Order of two Bloch levels at Γ in a face-centred cubic lattice with space group Fm3̄m

A particle in the infinite continuum has H = −∇² + V, with

V = −C₁ − 0.2 C₂
C₁ = cos x cos y cos z
C₂ = cos 2x + cos 2y + cos 2z

Lengths are in units of a/2π and energies of (2πħ/a)²/2m, for a cube of side a. Reciprocal vectors G = (h, j, l) have integer entries that are all even or all odd, and |G|² = h² + j² + l².

At Bloch vector k = (0, 0, 0), sector A is even under (x, y, z) → (y, x, z) and (x, y, −z), and odd under (x, −y, z). Sector B is even under (−x, y, z) and (−z, y, −x), and odd under (x, −y, z). Bound their lowest levels, E_A and E_B, and Δ = E_B − E_A.

Bounds are rounded outwards (lower ones down, upper ones up). Percentages, and bounds on Δ for this V, come from the printed numbers.

Term by term, V ≥ v = −(1×1 + 0.2×3) = −1.6.

Sector A has symmetrized waves of kinetic energy 3, 8, 11, …, of which seven are needed.

function | kinetic energy t | mean square
f₁ = sin x sin y cos z | 3 | 1/8
f₂ = sin 2x sin 2y | 8 | 1/4
f₃ = sin 3x sin y cos z + sin x sin 3y cos z | 11 | 1/4
f₄ = sin x sin y cos 3z | 11 | 1/8
f₅ = sin 2x sin 2y cos 2z | 12 | 1/8
f₆ = sin 3x sin 3y cos z | 19 | 1/8
f₇ = sin 4x sin 2y + sin 2x sin 4y | 20 | 1/2

C₁f₁ = (1/8) f₂ + (1/8) f₅
C₂f₁ = −(1/2) f₁ + (1/2) f₃ + (1/2) f₄
Vf₁ = 0.1 f₁ − 0.125 f₂ − 0.1 f₃ − 0.1 f₄ − 0.125 f₅
C₁f₂ = (1/4) f₁ + (1/4) f₃ + (1/4) f₆
C₂f₂ = f₅ + (1/2) f₇
Vf₂ = −0.25 f₁ − 0.25 f₃ − 0.2 f₅ − 0.25 f₆ − 0.1 f₇

So f₁ has energy θ = 3 + 0.1 = 3.1, and squared couplings (after normalization) w₂ = 0.125²×2 = 0.03125, w₃ = 0.1²×2 = 0.02, w₄ = 0.1² = 0.01 and w₅ = 0.125² = 0.015625. Orthogonal to f₁ and f₂, H ≥ t + v ≥ 11 − 1.6 = 9.4. So E = 3.0861 is a lower bound if the Schur complement of H − E on f₁ and f₂ is nonnegative. Each other function lowers that by at most the product of its couplings over t + v − E, which leaves 1/8 × [[a, b], [b, c]], with
a = 0.0139 − 0.03/6.3139 − 0.015625/7.3139 ≥ 0.00701
c = 9.8278 − 0.125/6.3139 − 0.04/7.3139 − 0.0625/14.3139 − 0.04/15.3139 ≥ 9.79555
|b| = |−0.25 − 0.05/6.3139 − 0.025/7.3139| ≤ 0.26134
As a > 0 and ac ≥ b², E_A ≥ 3.0861. From above, f₁ + u f₂ has energy (3.1 − 0.5 u + 16 u²)/(1 + 2 u²), and u = 0.025 gives E_A ≤ 3.0937.

Sector B starts at t = 3, 4, 8, …, of which seven are needed.

function | t | mean square
g₁ = cos x sin y cos z | 3 | 1/8
g₂ = sin 2y | 4 | 1/2
g₃ = cos 2x sin 2y + sin 2y cos 2z | 8 | 1/2
g₄ = cos 3x sin y cos z + cos x sin y cos 3z | 11 | 1/4
g₅ = cos x sin 3y cos z | 11 | 1/8
g₆ = cos 2x sin 2y cos 2z | 12 | 1/8
g₇ = sin 4y | 16 | 1/2

C₁g₁ = (1/8) g₂ + (1/8) g₃ + (1/8) g₆
C₂g₁ = (1/2) g₁ + (1/2) g₄ + (1/2) g₅
Vg₁ = −0.1 g₁ − 0.125 g₂ − 0.125 g₃ − 0.1 g₄ − 0.1 g₅ − 0.125 g₆
C₁g₂ = (1/2) g₁ + (1/2) g₅
C₂g₂ = g₃ + (1/2) g₇
Vg₂ = −0.5 g₁ − 0.2 g₃ − 0.5 g₅ − 0.1 g₇

Here θ = 3 − 0.1 = 2.9, and w₂ = 0.125²×4 = 0.0625, w₃ = 0.125²×4 = 0.0625, w₄ = 0.1²×2 = 0.02, w₅ = 0.1² = 0.01 and w₆ = 0.125² = 0.015625. Keeping g₁ and g₂, with E = 2.814 below 8 − 1.6:
a = 0.086 − 0.0625/3.586 − 0.03/6.586 − 0.015625/7.586 ≥ 0.0619
c = 4.744 − 0.16/3.586 − 0.25/6.586 − 0.04/11.586 ≥ 4.6579
|b| = |−0.5 − 0.1/3.586 − 0.05/6.586| ≤ 0.5355
As a > 0 and ac ≥ b², E_B ≥ 2.814. From above, g₁ + u g₂ has energy (2.9 − u + 16 u²)/(1 + 4 u²), and u = 0.11 gives E_B ≤ 2.846.

So far −0.2797 ≤ Δ ≤ −0.2401, which already puts B lower. Now let P project on a sector's n functions of least kinetic energy, listed above or not. Ritz's upper bound ignores the rest. Schur's lower bound keeps the couplings to them, but lowers V to −1.6 among them. Aronszajn's lowers W = V + 1.6 ≥ 0 to WP(PWP)⁻¹PW, and also bounds the second level, which Temple's inequality needs.

sector | n | Ritz (upper) | Schur | Aronszajn | Temple | (upper − best lower)/splitting | time
A | 1 | 3.100 | 3.083 | 3.083 | 3.076 | 6.4% | 4 ms
A | 4 | 3.0896 | 3.0870 | 3.0870 | 3.0857 | 0.98% | 4 ms
A | 10 | 3.08747387 | 3.08747340 | 3.08747340 | 3.08747174 | 0.00018% | 4 ms
B | 1 | 2.90 | 2.29 | 2.33 | 0.92 | 214% | 5 ms
B | 3 | 2.8300 | 2.8199 | 2.8202 | 2.7739 | 3.7% | 5 ms
B | 7 | 2.821602 | 2.821562 | 2.821562 | 2.821109 | 0.015% | 5 ms
B | 16 | 2.82156520 | 2.82156518 | 2.82156518 | 2.82156488 | 7.5×10⁻⁶% | 5 ms

Hence −0.26590869 ≤ Δ ≤ −0.26590820, and B is lower. Among all the levels at this k (uncertified), E_A is shared by bands 6 to 8 and E_B is shared by bands 3 to 5.

First-order perturbation theory gives Δ = −0.2. Second order gives 3.1 − 0.03125/5 − 0.03/8 − 0.015625/9 ≈ 3.08826 for A, which is provably too high, by about 0.30% of |Δ|. For B it gives 2.9 − 0.0625/1 − 0.0625/5 − 0.03/8 − 0.015625/9 ≈ 2.81951, which is provably too low, by about 0.77% of |Δ|.

With λV in place of V, the two unrounded second-order sums predict Δ ≈ −0.2 λ − 0.06875 λ².

λ | predicted | certified Δ
−1 | 0.131 | [0.135, 0.136]
0.25 | −0.0543 | [−0.0543, −0.0542]
0.5 | −0.117 | [−0.118, −0.117]
1 | −0.269 | [−0.266, −0.265]
2 | −0.675 | [−0.640, −0.639]
4 | −1.90 | [−1.57, −1.56]